Density-matrix bounds for quartet ZnAs as its bond stretches, (5e, 7o)

The bond length is set to r = 2.2, 2.56, 3.1, 3.7, 4.4, 5.1 and 6.4 Å. At each point H is the Coulomb Hamiltonian of 5 electrons in the 7 natural orbitals of a ⁴A₂ CASSCF/cc-pVDZ solution, with 29 inner orbitals (15 a₁, 2 a₂, 6 b₁, 6 b₂) kept full. This finite model is defined by its integrals in double precision, and its lower bounds say nothing about the continuum.

Orbitals at 2.56 Å (C2v labels; main atomic weights):
1 (a₁): σ; Zn 4s 53%, As 4p 46%
2 (b₁), 3 (b₂): As 4pπ
4 (a₁): σ*; As 4p 44%, Zn 4s 41%
5 (a₁): σ*; Zn 4p 76%, As 4p 9%, non-valence 10%
6 (b₁), 7 (b₂): Zn 4pπ

E(r) is H's lowest quartet eigenvalue, in millihartree (mEh) from −4011.999 hartree. The correlation energy will mean its depth below Φ, the high-spin determinant of these orbitals with most weight in that state. How do the lower bounds hold up along this path, and what do they prove about its shape?

Energy bounds are rounded outwards (lower ones down, upper ones up). The gaps and percentages that follow come from the printed numbers, and are rounded up where marked ≤.

⟨H⟩ is linear in the one- and two-electron density matrices (the moments), so its minimum under conditions that every state obeys is a lower bound, here certified in interval arithmetic. The minimizing moments are called the optimum. With annihilators a, occupations n = a†a and their total N, ⟨B†B⟩ ≥ 0 for any linear combination B of monomials aa (D), a†a† (Q) or a†a (G). For aaa (T1) or a†aa (T2), the three-electron terms cancel in ⟨B†B + BB†⟩ ≥ 0. With S_z = S = 3/2, the sum rules are ⟨X(N↑ − 4)⟩ = ⟨X(N↓ − 1)⟩ = ⟨XS₊⟩ = 0 for X = 1 or a†a.

Full CI gives the trial state Ψ (⁴A₂), which is numerically exact, so the gaps below are the lower bounds' own slack.
r | natural occupations | weight of Φ | correlation energy | E ≤
2.2 Å | 1.96 1.00 1.00 1.00 0.01 0.01 0.01 | 0.98 | 27.5 | −11.832
2.56 Å | 1.92 1.00 1.00 0.99 0.03 0.03 0.03 | 0.94 | 31.4 | −31.266
3.1 Å | 1.89 1.00 1.00 1.00 0.04 0.04 0.04 | 0.93 | 33.7 | −37.735
3.7 Å | 1.88 1.00 1.00 1.00 0.04 0.04 0.04 | 0.94 | 31.7 | −42.494
4.4 Å | 1.88 1.00 1.00 1.00 0.04 0.04 0.04 | 0.94 | 31.6 | −44.681
5.1 Å | 1.88 1.00 1.00 1.00 0.04 0.04 0.04 | 0.94 | 31.6 | −45.163
6.4 Å | 1.88 1.00 1.00 1.00 0.04 0.04 0.04 | 0.94 | 31.6 | −45.209

Lower bounds, with each gap as a share of the correlation energy:
r | DQ | DQG | DQG+T1 | DQG+T1+T2
2.2 Å | −59.0 (172%) | −12.251 (1.5%) | −11.944 (0.41%) | −11.833 (≤ 0.0037%)
2.56 Å | −72.8 (132%) | −31.425 (0.51%) | −31.356 (0.29%) | −31.271 (0.016%)
3.1 Å | −87.1 (146%) | −37.769 (0.10%) | −37.752 (0.050%) | −37.736 (≤ 0.0030%)
3.7 Å | −92.7 (158%) | −42.498 (0.013%) | −42.496 (≤ 0.0064%) | −42.495 (≤ 0.0032%)
4.4 Å | −102.9 (184%) | −44.682 (≤ 0.0032%) | −44.682 (≤ 0.0032%) | −44.682 (≤ 0.0032%)
5.1 Å | −115.3 (222%) | −45.164 (≤ 0.0032%) | −45.164 (≤ 0.0032%) | −45.164 (≤ 0.0032%)
6.4 Å | −135.0 (284%) | −45.210 (≤ 0.0032%) | −45.210 (≤ 0.0032%) | −45.210 (≤ 0.0032%)
mean seconds | 0.1 | 0.2 | 0.5 | 2.9

Next is the DQG optimum, uncertified. An eigenvalue is the least value of a condition's mean square over B with coefficients of norm 1 (– if above −10⁻⁵). Points where its gap is at most 0.002 mEh are left out.
r | DQG gap | largest difference from Ψ's occupations | T1 eigenvalue | T2 eigenvalue | gap closed by T1
2.2 Å | 0.419 | 0.0011 | −0.00059 | −0.0010 | 73%
2.56 Å | 0.159 | 0.0007 | −0.00026 | −0.00055 | 43%
3.1 Å | 0.034 | 0.0002 | −0.00007 | −0.00018 | 50%
3.7 Å | 0.004 | < 0.0001 | −0.00001 | −0.00003 | 50%

At 2.2 Å, where the DQG gap is largest in mEh, Ψ has the leading weights |2111000⟩ 0.975, |0111200⟩ 0.0027, |1111100⟩ 0.0027 (digits are occupations of that point's natural orbitals, in order). The DQG optimum violates T1, for example on orbitals 1 [σ on As], 3 [As 4pπ], 5 [outer As dσ] and 6 [partly outer As dπ]. Take B₁ = a₆↑a₅↑a₃↓ and B₂ = a₆↑a₃↑a₁↓ (braces are anticommutators).
rounded mean of | Ψ | DQG
{B₁†, B₁} = n₃↓n₅↑n₆↑ + (1−n₃↓)(1−n₅↑)(1−n₆↑) = 1 − n₃↓ − n₅↑ − n₆↑ + n₃↓n₅↑ + n₃↓n₆↑ + n₅↑n₆↑ | 0.98267 | 0.98241
{B₂†, B₂} = n₁↓n₃↑n₆↑ + (1−n₁↓)(1−n₃↑)(1−n₆↑) | 0.00073 | 0.00061
{B₁†, B₂} = [n₆↑ + (1−n₆↑)]a†₃↓a†₅↑a₃↑a₁↓ = a†₃↓a†₅↑a₃↑a₁↓ | −0.02611 | −0.02972
In the last column the cross term's size exceeds the Cauchy–Schwarz limit √(0.98241×0.00061) = 0.02448. For B = B₁ + 25B₂, ⟨B†B + BB†⟩ = 0.98241 + 625×0.00061 − 50×0.02972 = −0.12234, against 0.13342 in Ψ. Alone, this 2×2 block gives E ≥ −12.231, closing 4.8% of the gap.

That optimum also violates T2, for example on orbitals 1 [σ on As], 3 [As 4pπ], 5 [outer As dσ] and 6 [partly outer As dπ]. Take B₁ = a†₁↓a₆↑a₅↑, B₂ = a†₃↓a₆↑a₃↑ and B₃ = a†₆↓a₆↑a₃↑.
rounded mean of | Ψ | DQG
{B₁†, B₁} = (1−n₁↓)n₅↑n₆↑ + n₁↓(1−n₅↑)(1−n₆↑) = n₁↓ − n₁↓n₅↑ − n₁↓n₆↑ + n₅↑n₆↑ | 0.97550 | 0.97478
{B₂†, B₂} = n₃↑(1−n₃↓)n₆↑ + (1−n₃↑)n₃↓(1−n₆↑) | 0.00303 | 0.00291
{B₃†, B₃} = n₃↑n₆↑(1−n₆↓) + (1−n₃↑)(1−n₆↑)n₆↓ | 0.00286 | 0.00251
{B₁†, B₂} = −[n₆↑ + (1−n₆↑)]a†₃↓a†₅↑a₃↑a₁↓ = −a†₃↓a†₅↑a₃↑a₁↓ | 0.02611 | 0.02972
{B₁†, B₃} = [n₆↑ + (1−n₆↑)]a†₅↑a†₆↓a₃↑a₁↓ = a†₅↑a†₆↓a₃↑a₁↓ | 0.00545 | 0.00446
{B₂†, B₃} = −[n₃↑n₆↑ − (1−n₃↑)(1−n₆↑)]a†₆↓a₃↓ = (1 − n₃↑ − n₆↑)a†₆↓a₃↓ | −0.00240 | −0.00240
For B = B₁ − 21B₂ − 19B₃, the last column gives ⟨B†B + BB†⟩ = 0.97478 + 441×0.00291 + 361×0.00251 − 42×0.02972 − 38×0.00446 − 798×0.00240 = −0.16872, against 0.12527 in Ψ. Alone, this 3×3 block gives E ≥ −12.235, closing 3.8% of the gap.

At 2.56 Å, Ψ has the leading weights |2111000⟩ 0.941, |1111100⟩ 0.022, |0111020⟩ 0.0060. The DQG optimum violates T1, for example on orbitals 1 [σ], 2 [As 4pπ], 5 [σ*] and 6 [Zn 4pπ]. Take B₁ = a₆↑a₅↑a₂↓ and B₂ = a₆↑a₂↑a₁↓.
rounded mean of | Ψ | DQG
{B₁†, B₁} = n₂↓n₅↑n₆↑ + (1−n₂↓)(1−n₅↑)(1−n₆↑) = 1 − n₂↓ − n₅↑ − n₆↑ + n₂↓n₅↑ + n₂↓n₆↑ + n₅↑n₆↑ | 0.96101 | 0.96081
{B₂†, B₂} = n₁↓n₂↑n₆↑ + (1−n₁↓)(1−n₂↑)(1−n₆↑) | 0.00016 | 0.00008
{B₁†, B₂} = [n₆↑ + (1−n₆↑)]a†₂↓a†₅↑a₂↑a₁↓ = a†₂↓a†₅↑a₂↑a₁↓ | −0.01070 | −0.01127
In the last column the cross term's size exceeds the Cauchy–Schwarz limit √(0.96081×0.00008) = 0.00877. For B = B₁ + 62B₂, ⟨B†B + BB†⟩ = 0.96081 + 3844×0.00008 − 124×0.01127 = −0.12915, against 0.24925 in Ψ. Alone, this 2×2 block gains next to nothing.

That optimum also violates T2, for example on orbitals 1 [σ], 2, 3 [As 4pπ] and 4, 5 [σ*]. Take B₁ = a†₂↓a₂↑a₁↑, B₂ = a†₃↓a₃↑a₁↑, B₃ = a†₄↓a₄↑a₁↑ and B₄ = a†₁↓a₅↑a₁↑.
rounded mean of | Ψ | DQG
{B₁†, B₁} = n₁↑n₂↑(1−n₂↓) + (1−n₁↑)(1−n₂↑)n₂↓ = n₂↓ + n₁↑n₂↑ − n₁↑n₂↓ − n₂↑n₂↓ | 0.972556 | 0.972077
{B₂†, B₂} = n₁↑n₃↑(1−n₃↓) + (1−n₁↑)(1−n₃↑)n₃↓ | 0.972556 | 0.972077
{B₃†, B₃} = n₁↑n₄↑(1−n₄↓) + (1−n₁↑)(1−n₄↑)n₄↓ | 0.947450 | 0.947221
{B₄†, B₄} = n₁↑(1−n₁↓)n₅↑ + (1−n₁↑)n₁↓(1−n₅↑) | 0.013249 | 0.012945
{B₁†, B₂} = [n₁↑ + (1−n₁↑)]a†₂↑a†₃↓a₃↑a₂↓ = a†₂↑a†₃↓a₃↑a₂↓ | 0.000122 | 0.000125
{B₁†, B₃} = [n₁↑ + (1−n₁↑)]a†₂↑a†₄↓a₄↑a₂↓ = a†₂↑a†₄↓a₄↑a₂↓ | 0.001243 | 0.001312
{B₁†, B₄} = −[n₁↑ + (1−n₁↑)]a†₁↓a†₂↑a₅↑a₂↓ = −a†₁↓a†₂↑a₅↑a₂↓ | 0.010697 | 0.011268
{B₂†, B₃} = [n₁↑ + (1−n₁↑)]a†₃↑a†₄↓a₄↑a₃↓ = a†₃↑a†₄↓a₄↑a₃↓ | 0.001243 | 0.001312
{B₂†, B₄} = −[n₁↑ + (1−n₁↑)]a†₁↓a†₃↑a₅↑a₃↓ = −a†₁↓a†₃↑a₅↑a₃↓ | 0.010697 | 0.011268
{B₃†, B₄} = −[n₁↑ + (1−n₁↑)]a†₁↓a†₄↑a₅↑a₄↓ = −a†₁↓a†₄↑a₅↑a₄↓ | 0.109636 | 0.109780
For B = B₁ + B₂ + 9B₃ − 76B₄, the last column gives ⟨B†B + BB†⟩ = 0.972077 + 0.972077 + 81×0.947221 + 5776×0.012945 + 2×0.000125 + 18×0.001312 − 152×0.011268 + 18×0.001312 − 152×0.011268 − 1368×0.109780 = −0.117655, against 2.025842 in Ψ. Alone, this 4×4 block gains next to nothing.

One point's lower bound and another's upper bound enclose E(2.56 Å) − E(6.4 Å), which the trial energies put at 13.943.
conditions | at least | at most | width over that
DQG | −31.425 − (−45.209) = 13.784 | −31.266 − (−45.210) = 13.944 | 1.1%
DQG+T1 | −31.356 − (−45.209) = 13.853 | −31.266 − (−45.210) = 13.944 | 0.65%
DQG+T1+T2 | −31.271 − (−45.209) = 13.938 | −31.266 − (−45.210) = 13.944 | 0.043%
DQG proves that 6.4 Å is the lowest of these points in this orbital space, whereas DQ cannot rule out 2.2 Å, 2.56 Å, 3.1 Å, 3.7 Å, 4.4 Å or 5.1 Å. That order need not hold for the real molecule.